From DQG towards DQG+T1+T2, one inequality at a time: arsine (AsH₃) with As–H1 at 3 Å, (8e, 7o)

The model geometry is C3v, with these bond lengths in Å: each As–H 1.52. Angle: H1–As–H2 92°. From there As–H1 is set to 3 Å, the pieces moving rigidly. H is the Coulomb Hamiltonian of 8 electrons in the 7 natural orbitals of a ¹A′ CASSCF/cc-pVDZ solution, with 14 inner orbitals (10 a′, 4 a″) kept full. This finite model is defined by its integrals in double precision, and its lower bounds say nothing about the continuum.

Orbitals (Cs labels; main atomic weights):
1 (a′): on As; As 4s 85%, H2/H3 1s 9%
2 (a′): σ(As–H2, As–H3); As 4p 60%, H2/H3 1s 39%
3 (a″): σ(As–H2, As–H3); H2/H3 1s 54%, As 4p 45%
4 (a′): σ(As–H1); H1 1s 50%, As 4p 50%
5 (a′): σ*(As–H1); As 4p 50%, H1 1s 49%
6 (a″): σ*(As–H2, As–H3); As 4p 54%, H2/H3 1s 45%
7 (a′): σ*(As–H2, As–H3); H2/H3 1s 48%, As 4p 34%

The determinant Φ with occupations |2222000⟩ lies at −2235.7222 hartree. E is H's lowest singlet eigenvalue, in millihartree (mEh) from there, and −E will be called the correlation energy. Starting from the DQG lower bound, how much does each short violated inequality of type T1 or T2 buy?

Energy bounds are rounded outwards (lower ones down, upper ones up). The gaps and percentages that follow come from the printed numbers.

⟨H⟩ is linear in the one- and two-electron density matrices (the moments), so its minimum under conditions that every state obeys is a lower bound, here certified in interval arithmetic. The minimizing moments are called the optimum. With annihilators a, occupations n = a†a and their total N, ⟨B†B⟩ ≥ 0 for any linear combination B of monomials aa (D), a†a† (Q) or a†a (G). For aaa (T1) or a†aa (T2), the three-electron terms cancel in ⟨B†B + BB†⟩ ≥ 0. The moments are spin-invariant, and obey the sum rules ⟨X(N − 8)⟩ = ⟨XS_z⟩ = 0 for X = 1 or a†a.

Full CI (260 ¹A′ functions) gives a state Ψ with the leading weights |2222000⟩ 0.720, |2220200⟩ 0.245, |2112011⟩ 0.0091, |2202020⟩ 0.0045, |2110211⟩ 0.0031, |2202002⟩ 0.0024 and occupations 1.994, 1.973, 1.967, 1.490, 0.510, 0.036, 0.029. Ψ proves E ≤ −131.4171 and is numerically exact, so a lower bound's gap to that is its own slack. DQG gives E ≥ −138.46, a gap of 5.4% of the correlation energy, and DQG+T1+T2 gives E ≥ −131.4867 (0.053%, in 1.5 s). Each step below finds a few monomials that expose a violation in the last optimum, imposes the condition on all their combinations (a small block of its matrix), and minimizes again. Progress is given as a share of the way from DQG to DQG+T1+T2. Moments are uncertified, and those of the DQG optimum include the occupations 1.984, 1.968, 1.961, 1.499, 0.517, 0.040, 0.031.

Step 1. The optimum violates T1 on orbitals 1 [on As], 2, 3 [σ(As–H2, As–H3)] and 7 [σ*(As–H2, As–H3)]. Take B₁ = a₇↑a₃↑a₁↑ and B₂ = a₇↑a₃↑a₂↑ (braces are anticommutators).
rounded mean of | Ψ | DQG
{B₁†, B₁} = n₁↑n₃↑n₇↑ + (1−n₁↑)(1−n₃↑)(1−n₇↑) = 1 − n₁↑ − n₃↑ − n₇↑ + n₁↑n₃↑ + n₁↑n₇↑ + n₃↑n₇↑ | 0.0070 | 0.0051
{B₂†, B₂} = n₂↑n₃↑n₇↑ + (1−n₂↑)(1−n₃↑)(1−n₇↑) | 0.0015 | 0.0008
{B₁†, B₂} = [n₃↑n₇↑ − (1−n₃↑)(1−n₇↑)]a†₁↑a₂↑ = −(1 − n₃↑ − n₇↑)a†₁↑a₂↑ | −0.0011 | −0.0041
In the last column the cross term's size exceeds the Cauchy–Schwarz limit √(0.0051×0.0008) = 0.0020. For B = B₁ + B₂, ⟨B†B + BB†⟩ = 0.0051 + 0.0008 − 2×0.0041 = −0.0023, against 0.0063 in Ψ. Then E ≥ −138.35, up by 0.11, and 1.6% of the way.

Step 2. The optimum violates T2 on orbitals 2, 3 [σ(As–H2, As–H3)] and 5 [σ*(As–H1)]. Take B₁ = a†₂↓a₅↑a₃↑ and B₂ = a†₃↓a₅↑a₂↑.
rounded mean of | Ψ | after step 1
{B₁†, B₁} = (1−n₂↓)n₃↑n₅↑ + n₂↓(1−n₃↑)(1−n₅↑) = n₂↓ − n₂↓n₃↑ − n₂↓n₅↑ + n₃↑n₅↑ | 0.0090 | 0.0103
{B₂†, B₂} = n₂↑(1−n₃↓)n₅↑ + (1−n₂↑)n₃↓(1−n₅↑) | 0.0077 | 0.0036
{B₁†, B₂} = −[n₅↑ + (1−n₅↑)]a†₃↑a†₃↓a₂↓a₂↑ = −a†₃↑a†₃↓a₂↓a₂↑ | −0.0076 | −0.0085
In the last column the cross term's size exceeds the Cauchy–Schwarz limit √(0.0103×0.0036) = 0.0061. For B = B₁ + B₂, ⟨B†B + BB†⟩ = 0.0103 + 0.0036 − 2×0.0085 = −0.0031, against 0.0015 in Ψ. Then E ≥ −138.30, up by 0.05, and 2.3% of the way.

Step 3. The optimum violates T1 on orbitals 1 [on As], 2, 3 [σ(As–H2, As–H3)] and 6, 7 [σ*(As–H2, As–H3)]. Take B₁ = a₇↑a₂↑a₁↓ and B₂ = a₆↑a₃↑a₁↓.
rounded mean of | Ψ | after step 2
{B₁†, B₁} = n₁↓n₂↑n₇↑ + (1−n₁↓)(1−n₂↑)(1−n₇↑) = 1 − n₁↓ − n₂↑ − n₇↑ + n₁↓n₂↑ + n₁↓n₇↑ + n₂↑n₇↑ | 0.0074 | 0.0061
{B₂†, B₂} = n₁↓n₃↑n₆↑ + (1−n₁↓)(1−n₃↑)(1−n₆↑) | 0.0072 | 0.0021
{B₁†, B₂} = [n₁↓ + (1−n₁↓)]a†₂↑a†₇↑a₆↑a₃↑ = a†₂↑a†₇↑a₆↑a₃↑ | −0.0064 | −0.0055
In the last column the cross term's size exceeds the Cauchy–Schwarz limit √(0.0061×0.0021) = 0.0036. For B = B₁ + B₂, ⟨B†B + BB†⟩ = 0.0061 + 0.0021 − 2×0.0055 = −0.0028, against 0.0018 in Ψ. Then E ≥ −138.16, up by 0.14, and 4.3% of the way.

Step 4. The optimum violates T1 on orbitals 1 [on As], 2, 3 [σ(As–H2, As–H3)] and 6, 7 [σ*(As–H2, As–H3)]. Take B₁ = a₆↑a₂↑a₁↓ and B₂ = a₇↑a₃↑a₁↓.
rounded mean of | Ψ | after step 3
{B₁†, B₁} = n₁↓n₂↑n₆↑ + (1−n₁↓)(1−n₂↑)(1−n₆↑) = 1 − n₁↓ − n₂↑ − n₆↑ + n₁↓n₂↑ + n₁↓n₆↑ + n₂↑n₆↑ | 0.0101 | 0.0077
{B₂†, B₂} = n₁↓n₃↑n₇↑ + (1−n₁↓)(1−n₃↑)(1−n₇↑) | 0.0067 | 0.0042
{B₁†, B₂} = [n₁↓ + (1−n₁↓)]a†₂↑a†₆↑a₇↑a₃↑ = a†₂↑a†₆↑a₇↑a₃↑ | −0.0073 | −0.0077
In the last column the cross term's size exceeds the Cauchy–Schwarz limit √(0.0077×0.0042) = 0.0057. For B = B₁ + B₂, ⟨B†B + BB†⟩ = 0.0077 + 0.0042 − 2×0.0077 = −0.0035, against 0.0022 in Ψ. Then E ≥ −137.93, up by 0.23, and 7.6% of the way.

Step 5. The optimum violates T2 on orbitals 2, 3 [σ(As–H2, As–H3)] and 5 [σ*(As–H1)]. Take B₁ = a†₅↓a₃↑a₂↑, B₂ = a†₂↓a₅↑a₃↑ and B₃ = a†₃↓a₅↑a₂↑.
rounded mean of | Ψ | after step 4
{B₁†, B₁} = n₂↑n₃↑(1−n₅↓) + (1−n₂↑)(1−n₃↑)n₅↓ = n₅↓ + n₂↑n₃↑ − n₂↑n₅↓ − n₃↑n₅↓ | 0.7229 | 0.7283
{B₂†, B₂} = (1−n₂↓)n₃↑n₅↑ + n₂↓(1−n₃↑)(1−n₅↑) | 0.0090 | 0.0082
{B₃†, B₃} = n₂↑(1−n₃↓)n₅↑ + (1−n₂↑)n₃↓(1−n₅↑) | 0.0077 | 0.0076
{B₁†, B₂} = [n₃↑ + (1−n₃↑)]a†₂↑a†₂↓a₅↓a₅↑ = a†₂↑a†₂↓a₅↓a₅↑ | −0.0038 | −0.0346
{B₁†, B₃} = −[n₂↑ + (1−n₂↑)]a†₃↑a†₃↓a₅↓a₅↑ = −a†₃↑a†₃↓a₅↓a₅↑ | 0.0021 | −0.0240
{B₂†, B₃} = −[n₅↑ + (1−n₅↑)]a†₃↑a†₃↓a₂↓a₂↑ = −a†₃↑a†₃↓a₂↓a₂↑ | −0.0076 | −0.0079
For B = B₁ + 8B₂ + 8B₃, the last column gives ⟨B†B + BB†⟩ = 0.7283 + 64×0.0082 + 64×0.0076 − 16×0.0346 − 16×0.0240 − 128×0.0079 = −0.2093, against 0.7917 in Ψ. Then E ≥ −137.89, up by 0.04, and 8.2% of the way.

Step 6. The optimum violates T1 on orbitals 3 [σ(As–H2, As–H3)] and 6, 7 [σ*(As–H2, As–H3)]. For B = a₇↑a₆↑a₃↓, {B†, B} = n₃↓n₆↑n₇↑ + (1−n₃↓)(1−n₆↑)(1−n₇↑) = 1 − n₃↓ − n₆↑ − n₇↑ + n₃↓n₆↑ + n₃↓n₇↑ + n₆↑n₇↑ has the mean 0.0003 in Ψ, but −0.0009 in that optimum. Then E ≥ −137.87, up by 0.02, and 8.5% of the way.

Step 7. The optimum violates T2 on orbitals 1 [on As], 3 [σ(As–H2, As–H3)], 4 [σ(As–H1)], 5 [σ*(As–H1)] and 6, 7 [σ*(As–H2, As–H3)]. Take B₁ = a†₇↓a₄↑a₁↑, B₂ = a†₃↓a₆↑a₄↑ and B₃ = a†₄↓a₅↑a₄↑.
rounded mean of | Ψ | after step 6
{B₁†, B₁} = n₁↑n₄↑(1−n₇↓) + (1−n₁↑)(1−n₄↑)n₇↓ = n₇↓ + n₁↑n₄↑ − n₁↑n₇↓ − n₄↑n₇↓ | 0.7331 | 0.7370
{B₂†, B₂} = (1−n₃↓)n₄↑n₆↑ + n₃↓(1−n₄↑)(1−n₆↑) | 0.2554 | 0.2503
{B₃†, B₃} = n₄↑(1−n₄↓)n₅↑ + (1−n₄↑)n₄↓(1−n₅↑) | 0.0025 | 0.0029
{B₁†, B₂} = [n₄↑ + (1−n₄↑)]a†₁↑a†₃↓a₇↓a₆↑ = a†₁↑a†₃↓a₇↓a₆↑ | −0.0026 | −0.0066
{B₁†, B₃} = [n₄↑ + (1−n₄↑)]a†₁↑a†₄↓a₇↓a₅↑ = a†₁↑a†₄↓a₇↓a₅↑ | −0.0220 | −0.0378
{B₂†, B₃} = −[n₄↑ + (1−n₄↑)]a†₄↓a†₆↑a₅↑a₃↓ = −a†₄↓a†₆↑a₅↑a₃↓ | 0.0125 | 0.0271
For B = B₁ − B₂ + 13B₃, the last column gives ⟨B†B + BB†⟩ = 0.7370 + 0.2503 + 169×0.0029 + 2×0.0066 − 26×0.0378 − 26×0.0271 = −0.1968, against 0.5192 in Ψ. Then E ≥ −137.83, up by 0.04, and 9.0% of the way.

Step 8. The optimum violates T1 on orbitals 1 [on As], 2, 3 [σ(As–H2, As–H3)] and 6, 7 [σ*(As–H2, As–H3)]. Take B₁ = a₆↓a₂↑a₁↑ and B₂ = a₇↓a₃↑a₁↑.
rounded mean of | Ψ | after step 7
{B₁†, B₁} = n₁↑n₂↑n₆↓ + (1−n₁↑)(1−n₂↑)(1−n₆↓) = 1 − n₁↑ − n₂↑ − n₆↓ + n₁↑n₂↑ + n₁↑n₆↓ + n₂↑n₆↓ | 0.0101 | 0.0090
{B₂†, B₂} = n₁↑n₃↑n₇↓ + (1−n₁↑)(1−n₃↑)(1−n₇↓) | 0.0071 | 0.0056
{B₁†, B₂} = [n₁↑ + (1−n₁↑)]a†₂↑a†₆↓a₇↓a₃↑ = a†₂↑a†₆↓a₇↓a₃↑ | −0.0079 | −0.0080
In the last column the cross term's size exceeds the Cauchy–Schwarz limit √(0.0090×0.0056) = 0.0071. For B = B₁ + B₂, ⟨B†B + BB†⟩ = 0.0090 + 0.0056 − 2×0.0080 = −0.0014, against 0.0014 in Ψ. Then E ≥ −137.69, up by 0.14, and 11% of the way.

Some later steps, taken in the same way:
step | type | the block's lowest eigenvalue | E ≥ | of the way | gap over −E
10 | T2 | −0.0011 | −137.63 | 12% | 4.7%
15 | T1 | −0.00094 | −137.33 | 16% | 4.5%
20 | T1 | −0.00067 | −136.95 | 22% | 4.2%
30 | T1 | −0.00060 | −136.74 | 25% | 4.1%
40 | T1 | −0.00044 | −136.63 | 26% | 4.0%

At step 10, withdrawing the block of step 1, 2, 3, 4, 5, 6, 7 or 8 would cost 0.11, under 0.01, 0.28, 0.04, 0.04, 0.02, 0.05 or 0.14 mEh. After step 40, the whole matrices still have an eigenvalue of −0.0053 in T1 and −0.0085 in T2.